Bounds on the spin states of a ligand-bridged ring of three spin-1/2 ions

The cluster has six orbitals and nine electrons, with model parameters in eV:
- ions A, B and C: orbital d₁ at ε = −1; U = 6
- ligands L, M and P: orbital p at ε = −3; U = 3
Each atom has Σ εᵢnᵢ + U Σ nᵢ↑nᵢ↓. The hopping −t Σσ (c†ᵢσ cⱼσ + h.c.) has t = 1.2 for A(d₁)–L(p), B(d₁)–L(p), B(d₁)–M(p), C(d₁)–M(p), C(d₁)–P(p) and A(d₁)–P(p); t = −0.5 for L(p)–M(p), M(p)–P(p) and P(p)–L(p).

E(S) is this finite model's lowest energy with total spin S, measured from −12 eV, the rounded minimum without hopping. Which spin is lowest, and how much of the Hilbert space does a proof need?

Bounds are rounded outwards (lower ones down, upper ones up, after a tiny safety margin that can shift even round values). Differences and percentages come from the printed numbers.

Write n(s) for an atom with n electrons and spin s. The atomic multiplets used below are
- A, B and C: 0(0) at 0; 1(1/2) at −1; 2(0) at 4
- L, M and P: 0(0) at 0; 1(1/2) at −3; 2(0) at −3

Sort the states of spin S into classes by the multiplet on each atom, merging classes that differ by a symmetry of the bond pattern. If a state's parts have lengths xₖ, then ⟨H⟩ ≥ Σ fₖxₖ² − 2Σ τₖₗxₖxₗ, where fₖ is class k's atomic energy and τₖₗ, for l < k, is the norm of the hopping between two classes. So this comparison matrix's lowest eigenvalue bounds E(S) from below. The matrix has 12 classes for S = 1/2 and six classes for S = 3/2. Hopping within a class lowers f by the amount shown.

class | A L B M C P | f | τ to earlier rows, S = 1/2 | τ to earlier rows, S = 3/2 | x² at the bound, S = 1/2 | true weight
1 | 1(1/2) 2(0) 1(1/2) 2(0) 1(1/2) 2(0) | 0 | – | – | 0.592 | 0.682
2 | 2(0) 2(0) 1(1/2) 1(1/2) 1(1/2) 2(0) | 5 | – | – | 0.026 | 0.011
3 | 2(0) 2(0) 1(1/2) 2(0) 1(1/2) 1(1/2) | 5 | 2.94 to 1, 0.707 to 2, 0.500 within | 2.94 to 1, 0.707 to 2, 0.500 within | 0.289 | 0.261
4 | 2(0) 2(0) 1(1/2) 2(0) 0(0) 2(0) | 6 | 2.08 to 2, 1.70 to 3 | no such state | 0.030 | 0.014
5 | 2(0) 2(0) 1(1/2) 1(1/2) 2(0) 1(1/2) | 10 | 1.70 to 2, 2.40 to 3, 0.500 within | 1.70 to 2, 2.40 to 3, 0.500 within | 0.032 | 0.017
6 | 2(0) 2(0) 2(0) 1(1/2) 1(1/2) 1(1/2) | 10 | 1.70 to 3, 0.707 to 5 | 1.70 to 3, 0.707 to 5 | 0.011 | 0.008
7 | 2(0) 2(0) 0(0) 2(0) 2(0) 1(1/2) | 11 | 1.70 to 4, 2.40 to 5 | no such state | 0.003 | 0.0005
8 | 2(0) 2(0) 2(0) 2(0) 0(0) 1(1/2) | 11 | 1.20 to 4, 2.08 to 6, 0.707 to 7, 0.500 within | no such state | 0.002 | 0.0006
9 | 2(0) 2(0) 1(1/2) 2(0) 2(0) 0(0) | 13 | 2.40 to 3, 1.00 to 5 | no such state | 0.010 | 0.005
10 | 2(0) 2(0) 2(0) 2(0) 1(1/2) 0(0) | 13 | 2.08 to 2, 0.707 to 5, 1.00 to 6, 1.20 to 8 | no such state | 0.002 | 0.0006
11 | 2(0) 1(1/2) 2(0) 1(1/2) 2(0) 1(1/2) | 15 | 2.94 to 5 | 2.94 to 5 | 0.001 | 0.0002
12 | 2(0) 2(0) 2(0) 1(1/2) 2(0) 0(0) | 18 | 1.70 to 5, 2.08 to 6, 1.70 to 9, 1.20 to 10, 1.22 to 11, 0.866 within | no such state | 0.002 | 0.0005

With their entries unrounded, the matrices' lowest eigenvalues are at least −2.055 and −1.678. Next, keep all states below a cut in f. Alone they give an upper bound. Keeping their coupling to the rest, whose own block is replaced by floors from its comparison matrix, gives a lower bound. For S = 1/2 the cuts keep 2, 20, 26 and 64 of 70 states. The last row is a verified diagonalization, and the others took 0.1 s in all.

method | E(1/2) | E(3/2)
classes by charge alone | ≥ −2.055 | ≥ −1.678
classes by multiplet | ≥ −2.055 | ≥ −1.678
cut at 1 eV | [−2.055, 0.001] | [−1.678, 0.001]
cut at 6 eV | [−2.029, −1.466] | [−1.649, −1.466]
cut at 10 eV | [−1.937, −1.525] | [−1.649, −1.466]
cut at 16 eV | [−1.810, −1.800] | [−1.625, −1.624]
all states | [−1.8094, −1.8093] | [−1.6250, −1.6249]

For S = 1/2 the multiplet bound misses the last row's upper end by 0.2457 eV, or 14% of |E(1/2)|, which measures the gain from hopping. Making the true state's couplings between classes all negative changes nothing, so the slack comes from its parts not attaining the norms and floors. The ground state is a doublet, and the quartet is 184.3 to 184.5 meV higher. Given its upper bound, the rows down to classes by charge alone already exclude the other spin shown.

With every hopping scaled, the bound by multiplet and a numerical eigenvector give these brackets.

factor | E(1/2) | E(3/2) | width/|E(1/2)|
0.25 | [−0.11111, −0.11035] | [−0.10972, −0.10961] | 0.69%
0.5 | [−0.463, −0.448] | [−0.4382, −0.4353] | 3.3%
1.5 | [−4.844, −3.974] | [−3.493, −3.286] | 22%
2 | [−8.279, −6.673] | [−5.657, −5.212] | 24%